TM gap above band 4 of a rectangular photonic crystal of square rods, with plane group p2gg

Light in the plane of an infinite crystal obeys −∇²E = (2πν)² εE, for the field perpendicular to the plane, where ν is 1 over the vacuum wavelength. The cell is spanned by perpendicular vectors of lengths 1 and 1.5. With centres in fractional coordinates, ε = 12 in squares of side 0.2 (parallel to the axes) centred at (0.15, 0.65), (0.35, 0.15), (0.65, 0.85) and (0.85, 0.35); and ε = 1 elsewhere. Bound max ν₄(k) and min ν₅(k) over the Brillouin zone.

Bounds, including that on |k|, are rounded outwards (lower ones down, upper ones up). So are the percentages that bound gap/midgap, which come from the printed bounds on ν.

Wave vectors are listed in the reciprocal basis, so exp(2πi G·r) is periodic for integers G = (h, j), and |G|² = h² + (4/9)j². The squares fill f = 4×0.2²/1.5 ≈ 0.10667 of the cell. So ε has mean 2.173 and Fourier coefficients 11 × f F S, where F is the product of sin x/x at x = π × side × each Cartesian component of G, and S is the mean of exp(−2πi G·r) over the centres. These are the first few, with each entry calculated from unrounded values:

G | G² | F | S | coefficient
(0, 1) | 4/9 | 0.971 | 0 | 0
(1, 0) | 1 | 0.935 | 0 | 0
(1, 1) | 13/9 | 0.908 | −0.345 | −0.368
(0, 2) | 16/9 | 0.887 | −0.309 | −0.322
(1, 2) | 25/9 | 0.830 | −0.769 | −0.749
(2, 0) | 4 | 0.757 | −0.309 | −0.274
(0, 3) | 4 | 0.757 | 0 | 0

Write [g] for a function's matrix in the kept plane waves. Ritz's method, with [ε], gives upper bounds. By Cauchy–Schwarz, multiplication by a positive g is at least the operator that is [1/g]⁻¹ on those waves and 0 on the rest. Apply that to g = c − ε, with a constant c > 12. The omitted waves then decouple and see ε = c. So replacing [ε] by c − [1/g]⁻¹ gives lower bounds, so long as each omitted wave has |k + G|² ≥ cν².

Symmetry and time reversal leave 1/4 of the zone, a quadrilateral with corners Γ = (0, 0), Y = (0, 1/2), X = (1/2, 0) and S = (1/2, 1/2). There |k| ≤ 0.601, so c = (least omitted |G| − 0.601)²/0.84², rounded down, serves up to ν = 0.84. Where a coarse search puts the edges:

waves | next G² | c | ν₄ at Γ | ν₅ at (3/8, 0) | time
15 | 4 | 2.77 | ≤ 0.515, no lower bound | ≤ 0.725, no lower bound | 3 ms
47 | 97/9 | 10.1 | ≤ 0.484, no lower bound | ≤ 0.711, no lower bound | 4 ms
133 | 256/9 | 31.7 | [0.468, 0.480] | [0.683, 0.698] | 26 ms
349 | 676/9 | 92.1 | [0.4769, 0.4789] | [0.6929, 0.6955] | 0.3 s

With 349 waves, the symmetry points and corners have:

k | vacuum ν² | ν₄ | ν₅
Γ | 0, 4/9 (×2), 1 (×2) | [0.476, 0.479] | [0.735, 0.738]
Y | 1/9 (×2), 1 (×2), 10/9 (×4) | [0.466, 0.469] | [0.787, 0.791]
X | 1/4 (×2), 25/36 (×4) | [0.427, 0.429] | [0.701, 0.705]
S | 13/36 (×4), 5/4 (×4) | [0.388, 0.391] | [0.726, 0.729]

The quadratic form is convex in k. So on a triangle, the top Ritz value in the centre's four lowest states is greatest at a corner, and bounds ν₄ from above. Five triangles give ν₄ ≤ 0.5067, as the worst cell keeps the better bound that the same test gave on a larger cell, from which it was cut:

corners | its ν there | bound kept from a larger cell
Γ, Y, (1/4, 1/4) | 0.4900, 0.4858, 0.4692 | –
Γ, (1/4, 0), (1/4, 1/4) | 0.4985, 0.4578, 0.4660 | –
(1/4, 0), X, (1/4, 1/4) | 0.4579, 0.4498, 0.4604 | –
(1/4, 1/4), Y, S | 0.4593, 0.5118, 0.4251 | 0.5067 on Γ, Y, S
(1/4, 1/4), X, S | 0.4671, 0.4620, 0.4115 | –

For ν₅, take the lower-bound form, replace it by its tangent in k at the centre, and add a large penalty, of rank four, on its own four lowest states there. The least eigenvalue is then at most ν₅², and concave in k, so it's least at a corner. Five triangles give ν₅ ≥ 0.6678:

corners | its ν there
Γ, Y, (1/4, 1/4) | 0.7090, 0.7687, 0.6995
Γ, (1/4, 0), (1/4, 1/4) | 0.7180, 0.6953, 0.7016
(1/4, 0), X, (1/4, 1/4) | 0.6941, 0.6738, 0.7017
(1/4, 1/4), Y, S | 0.7091, 0.7519, 0.6765
(1/4, 1/4), X, S | 0.6969, 0.6678, 0.7001

Now bisect the worst cell repeatedly, each half keeping its parent's bound if that is better.

triangles | max ν₄ ≤ | min ν₅ ≥ | gap/midgap ≥ | time
2 + 2 | 0.5458 | 0.6239 | 13.3% | 0.2 s
5 + 5 | 0.5067 | 0.6678 | 27.4% | 0.6 s
20 + 20 | 0.4808 | 0.6913 | 35.9% | 2.8 s
80 + 80 | 0.4789 | 0.6929 | 36.5% | 10 s

So 0.4789 < ν < 0.6929 has no TM mode. Conversely ν₄ ≥ 0.4769 at Γ and ν₅ ≤ 0.6955 at (3/8, 0), which encloses both edges and limits the ratio to 37.3%. Before rounding, the cutoff's uncertainty in those two levels makes up nearly all of the enclosures' combined width. Those two Ritz states hold 91% and 34% of their electric energy where ε = 12.

TE modes fill this gap: band 2 runs from below 0.305 at Y to above 0.565 at Γ and band 4 runs from below 0.56 at S to above 0.836 at Γ.

With 147 waves and other sizes:

side | max ν₄ | min ν₅
0.17 | [0.505, 0.527] | [0.719, 0.736]
0.19 | [0.475, 0.494] | [0.692, 0.712]
0.21 | [0.451, 0.468] | [0.660, 0.682]
0.23 | [0.431, 0.446] | [0.625, 0.648]

Raising ε anywhere lowers every frequency, so 0.527 < ν < 0.625 stays free of TM modes even if each side errs independently by up to 0.03.